First hole band in a continuum model of alternately twisted trilayer WSe₂ at 1.5°, with a 40 meV bias

Take a moiré period of 12.7 nm and a mass of 0.43 mₑ, rounded so that a wave p = (h, j), in reciprocal vectors 60° apart, costs 29|p|² = 29(h² + hj + j²) meV. Summing over g = (1, 0), (−1, 1), (0, −1), and with illustrative couplings, one valley's holes see −22 Σ cos(g·r + 90°) + 20 in layer 1, −44 Σ cos(g·r − 90°) in layer 2 and −22 Σ cos(g·r + 90°) − 20 in layer 3. Tunnelling out of layer 2 multiplies by −18 Σ exp(iq·r), over q = (−1/3, −1/3), (2/3, −1/3), (−1/3, 2/3). Bloch vector k has p = k + G + K in layers 1 and 3 and k + G − K in layer 2, with K = (1/3, 1/3). G is any reciprocal vector. With bands E₁(k) ≤ E₂(k) ≤ …, bound the first one's width W and the gap Δ = min E₂ − max E₁, and test whether the band is topological.

Bounds not marked as approximate are rounded outwards (lower ones down, upper ones up), scaled squared distances up and margins down. Percentages and bounds on W and Δ come from the printed numbers.

The potential is at least −114.4 and the tunnelling at most 76.4 in norm, so H ≥ 29|p|² − 190.8. Using that on the waves beyond a cutoff, in the Schur complement, gives a lower matrix to set against Ritz's. At Γ and ±K, combine each wave with its turns by 120°, which takes (1, 0) to (−1, 1), and by 240°, weighted by 1, ωᵐ and ω²ᵐ, with ω = exp(2πi/3). H conserves this rotation index m, and the waves with |p|² ≤ 1/3 give these small matrices:

k | m | layer: diagonal entry | size of coupling | lowest level ≤ | with more waves
Γ | 0 | 1: 29/3 + 20 − 22 cos 90° = 89/3; 2: 29/3 − 44 cos 90° = 29/3; 3: 29/3 − 20 − 22 cos 90° = −31/3 | 36, 36 | −45.03 | [−54.82, −54.81]
Γ | 1 | 1: 29/3 + 20 − 22 cos 210° ≈ 48.72; 2: 29/3 − 44 cos 210° ≈ 47.77; 3: 29/3 − 20 − 22 cos 210° ≈ 8.72 | 18, 18 | 0.69 | [−38.67, −38.66]
Γ | 2 | 1: 29/3 + 20 − 22 cos 330° ≈ 10.61; 2: 29/3 − 44 cos 330° ≈ −28.44; 3: 29/3 − 20 − 22 cos 330° ≈ −29.39 | 18, 18 | −49.73 | [−65.45, −65.44]
K | 0 | 1: 29/3 + 20 − 22 cos 90° = 89/3; 2: 0; 3: 29/3 − 20 − 22 cos 90° = −31/3 | 18√3, 18√3 | −43.06 | [−66.81, −66.80]
K | 1 | 1: 29/3 + 20 − 22 cos 330° ≈ 10.614; 3: 29/3 − 20 − 22 cos 330° ≈ −29.386 | 0 | −29.38 | [−45.10, −45.09]
K | 2 | 1: 29/3 + 20 − 22 cos 210° ≈ 48.72; 3: 29/3 − 20 − 22 cos 210° ≈ 8.72 | 0 | 8.72 | [−37.19, −37.18]
−K | 0 | 1: 20; 2: 29/3 − 44 cos 90° = 29/3; 3: −20 | 18√3, 18√3 | −44.70 | [−57.33, −57.32]
−K | 1 | 2: 29/3 − 44 cos 330° ≈ −28.438 | – | −28.43 | [−65.21, −65.20]
−K | 2 | 2: 29/3 − 44 cos 210° ≈ 47.772 | – | 47.78 | [−35.20, −35.19]

In the whole zone |k| ≤ 1/√3, and one lower matrix serves for all levels below −49 if the omitted waves lie higher:

waves | omitted waves at least | upper − lower for E₁ and E₂ at the corners
36 | 29(√(13/3) − 1/√3)² − 190.8 ≈ −125 | no bound
63 | 29(√(19/3) − 1/√3)² − 190.8 ≈ −82 | no bound
108 | 29(√(31/3) − 1/√3)² − 190.8 ≈ 11 | up to about 0.26
162 | 29(√(49/3) − 1/√3)² − 190.8 ≈ 157 | up to about 0.0025
270 | 29(√(76/3) − 1/√3)² − 190.8 ≈ 385 | up to about 4.0×10⁻⁶

The rotations and a mirror with complex conjugation leave 1/6 of the zone, a triangle with corners Γ = (0, 0), K′ = (2/3, −1/3) and K = (1/3, 1/3) (K′ is equivalent to −K). Cut it into cells, and let μ ≤ E₁ be the lower matrix's least eigenvalue. For any point c, μ − 29|k − c|² is concave in k, so its least value at the corners bounds the whole cell. With rounded entries, four triangles give E₁ ≥ −68.09:

corners | μ there | c | 29 × squared distance to c | least difference
Γ, (1/3, −1/6), (1/6, 1/6) | −65.45, −65.56, −66.12 | (0.17, 0.04) | 1.09, 1.04, 0.46 | −66.60
(1/6, 1/6), (1/3, −1/6), K | −66.12, −65.56, −66.81 | (0.33, 0.13) | 0.64, 2.53, 1.22 | −68.09
(1/3, −1/6), (1/2, 0), K | −65.56, −66.07, −66.81 | (0.33, 0.13) | 2.53, 0.69, 1.22 | −68.09
(1/3, −1/6), K′, (1/2, 0) | −65.56, −65.21, −66.07 | (0.48, −0.11) | 0.96, 1.25, 0.43 | −66.52

From above, freeze each cell's lowest state at its centre. Its energy is convex in k, so the corners prove E₁ ≤ −63.41:

corners | frozen state's energy there
Γ, (1/3, −1/6), (1/6, 1/6) | −64.50, −64.77, −65.14
(1/6, 1/6), (1/3, −1/6), K | −65.91, −63.44, −65.33
(1/3, −1/6), (1/2, 0), K | −63.41, −65.86, −65.36
(1/3, −1/6), K′, (1/2, 0) | −64.72, −64.21, −65.07

E₂ is bounded from below like E₁, after adding to the lower matrix a large multiple of the projector on the centre's lowest state, which has rank one. Conversely, E₁ ≤ −66.80957 at K, E₁ ≥ −65.20618 at K′ and E₂ ≤ −57.32629 at K′, so Δ ≤ 7.87989 and W ≥ 1.60339. The slack is the distance to that, as a share of it. Now bisect the worst cell repeatedly, each half keeping its parent's bound if that is better. Here the corner values and distances aren't rounded.

triangles, at most | min E₁ ≥ | max E₁ ≤ | min E₂ ≥ | W ≤ | slack | time
4 | −68.05 | −63.41 | −57.56 | 4.64 | 189% | 2.9 s
16 | −66.83 | −64.93 | −57.33 | 1.90 | 18% | 13 s
64 | −66.80958 | −65.20600 | −57.32636 | 1.60358 | 0.012% | 31 s

So 1.60339 ≤ W ≤ 1.60358 and 7.87964 ≤ Δ ≤ 7.87989 meV. The band is isolated, with Δ/W ≥ 4.9, and has m = 2, 0 and 1 at Γ, K and −K. Up to sign, their sum is the Chern number modulo 3, so that is a multiple of 3, perhaps zero.

As the tunnelling varies from its 18 meV, these are the lowest state's m and the least margin by which it lies below the next:

tunnelling | Γ | K | −K
2 | 2, by 20 | 0, by 20 | 1, by 19
5 | 2, by 20 | 0, by 20 | 1, by 19
12 | 2, by 20 | 0, by 20 | 1, by 17
30 | 0, by 18 | 0, by 27 | 0, by 20

So bands 1 and 2 touch at Γ and −K between 12 and 30.